Three lower bounds compared for a linear-plus-quadratic potential in three dimensions

(a) A particle in three dimensions has H = −∇² + V with V = r² + r/2 (ħ²/2m = 1). E₀ is its lowest energy with angular momentum ℓ = 1. Bound E₀ by a solvable potential, by a factorization and by Temple's inequality.
(b) As in (a), with ℓ = 2.

Bounds are rounded outwards (lower ones down, upper ones up), and energy variances are rounded up. Gaps, percentages and ratios of misses come from the rounded numbers as printed.

(a) Writing ψ = rYf(r), with Y a spherical harmonic, makes f a radial function in 5 dimensions, with ∇²f = f″ + 4f′/r and weight r⁴.

The isotonic potential V₀ = r² − 14/(25r²) has levels eₙ = 4n + 23/5. Since
  r²(V − V₀ − 39/40) = r³/2 − 39r²/40 + 14/25 = (r − 13/10)²(r/2 + 13/40) + 43/4000 ≥ 0
min–max gives E₀ ≥ 23/5 + 39/40 = 223/40.

For real W(r), integrating ‖f′ + Wf‖² by parts gives H = A†A + U, with A = d/dr + W and U = V + div W − W², where div W = W′ + 4W/r (it is enough to treat f that vanish near r = 0). As A†A ≥ 0, E₀ ≥ inf U, and a number lies under U if the difference can be written with no negative term. With W = br + a, U = (1 − b²)r² + (1/2 − 2ab)r + 5b − a² + 4a/r, and inf U is largest near a = 0.120 and b = 1.00. For W = r + 1/8,
  div W = 5 + 1/(2r) and W² = r² + r/4 + 1/64
  U = r/4 + 319/64 + 1/(2r)
  r(U − 91/16) = r²/4 − 45r/64 + 1/2 = (1/4)(r − 45/32)² + 23/4096 ≥ 0
so E₀ ≥ 91/16 > 5.687.

Let E₁ be the next level in this sector. The isotonic potential V₀ = r² − 8/(9r²) has levels eₙ = 4n + 13/3. Since
  r²(V − V₀ − 9/8) = r³/2 − 9r²/8 + 8/9 = (r − 3/2)²(r/2 + 3/8) + 13/288 ≥ 0
min–max gives E₁ ≥ 25/3 + 9/8 = 227/24 > 28/3. If E₁ ≥ ρ, then (H − E₀)(H − ρ) ≥ 0, so a state of mean energy η < ρ and variance σ² gives Temple's bounds η − σ²/(ρ − η) ≤ E₀ ≤ η.

For f = φ = e^(−3r/2), (H + 9/4)f = (r² + r/2 + 6/r)φ. Averaging over the normalized φ², ⟨rⁿ⁺¹⟩/⟨rⁿ⟩ = (n + 5)/3, so ⟨1/r²⟩ = 3/4, ⟨1/r⟩ = 3/4, ⟨r⟩ = 5/3, ⟨r²⟩ = 10/3, ⟨r³⟩ = 70/9 and ⟨r⁴⟩ = 560/27. Then
  (f, (H + 9/4)f) = ⟨r² + r/2 + 6/r⟩ = 10/3 + 5/6 + 9/2 = 26/3
  ‖(H + 9/4)f‖² = ⟨r⁴ + r³ + r²/4 + 12r + 6 + 36/r²⟩ = 560/27 + 70/9 + 5/6 + 20 + 6 + 27 = 4447/54
so η = −9/4 + 26/3 = 77/12 and σ² = 4447/54 − (26/3)² = 391/54. Thus E₀ ≥ 77/12 − (391/54)/(28/3 − 77/12) = 4957/1260 > 3.934.

So 5.687 ≤ E₀ ≤ 6.417, a gap of 13% of the height above the bottom of the well. Numerically (uncertified) E₀ ≈ 5.7384. On the same scale the lower bounds 5.575, 5.687 and 3.934 miss it by 2.8%, 0.90% and 31%, and the upper by 12%. Here the factorization comes 0.1634/0.0514 ≈ 3.2 times closer than the solvable potential.

(b) Writing ψ = r²Yf(r), with Y a spherical harmonic, makes f a radial function in 7 dimensions, with ∇²f = f″ + 6f′/r and weight r⁶.

The isotonic potential V₀ = r² − 19/(16r²) has levels eₙ = 4n + 13/2. Since
  r²(V − V₀ − 5/4) = r³/2 − 5r²/4 + 19/16 = (r − 5/3)²(r/2 + 5/12) + 13/432 ≥ 0
min–max gives E₀ ≥ 13/2 + 5/4 = 31/4.

For real W(r), integrating ‖f′ + Wf‖² by parts gives H = A†A + U, with A = d/dr + W and U = V + div W − W², where div W = W′ + 6W/r (it is enough to treat f that vanish near r = 0). With W = br + a, U = (1 − b²)r² + (1/2 − 2ab)r + 7b − a² + 6a/r, and inf U is largest near a = 0.121 and b = 1.00. For W = r + 3/25,
  div W = 7 + 18/(25r) and W² = r² + 6r/25 + 9/625
  U = 13r/50 + 4366/625 + 18/(25r)
  r(U − 4906/625) = 13r²/50 − 108r/125 + 18/25 = (162/625)(r − 5/3)² + r²/1250 ≥ 0
so E₀ ≥ 4906/625 > 7.849.

The isotonic potential V₀ = r² − 9/(4r²) has levels eₙ = 4n + 6. Since
  r²(V − V₀ − 3/2) = r³/2 − 3r²/2 + 9/4 = (r − 2)²(r/2 + 1/2) + 1/4 ≥ 0
min–max gives E₁ ≥ 10 + 3/2 = 23/2.

For f = φ = r² e^(−3r), (H + 9)f = (r² + r/2 + 30/r − 14/r²)φ. Averaging over the normalized φ², ⟨rⁿ⁺¹⟩/⟨rⁿ⟩ = (n + 11)/6, so ⟨1/r⁴⟩ = 9/35, ⟨1/r³⟩ = 3/10, ⟨1/r²⟩ = 2/5, ⟨1/r⟩ = 3/5, ⟨r⟩ = 11/6, ⟨r²⟩ = 11/3, ⟨r³⟩ = 143/18 and ⟨r⁴⟩ = 1001/54. Then
  (f, (H + 9)f) = ⟨r² + r/2 + 30/r − 14/r²⟩ = 11/3 + 11/12 + 18 − 28/5 = 1019/60
  ‖(H + 9)f‖² = ⟨r⁴ + r³ + r²/4 + 60r + 2 − 14/r + 900/r² − 840/r³ + 196/r⁴⟩ = 1001/54 + 143/18 + 11/12 + 110 + 2 − 42/5 + 360 − 252 + 252/5 = 31255/108
so η = −9 + 1019/60 = 479/60 and σ² = 31255/108 − (1019/60)² < 0.965. Thus E₀ ≥ 479/60 − 0.965/(23/2 − 479/60) = 19519/2532 > 7.708.

So 7.849 ≤ E₀ ≤ 7.984, a gap of 1.7% of the height above the bottom of the well. Numerically (uncertified) E₀ ≈ 7.8884. On the same scale the lower bounds 7.750, 7.849 and 7.708 miss it by 1.8%, 0.50% and 2.3%, and the upper by 1.2%. Here the factorization comes 0.1384/0.0394 ≈ 3.5 times closer than the solvable potential.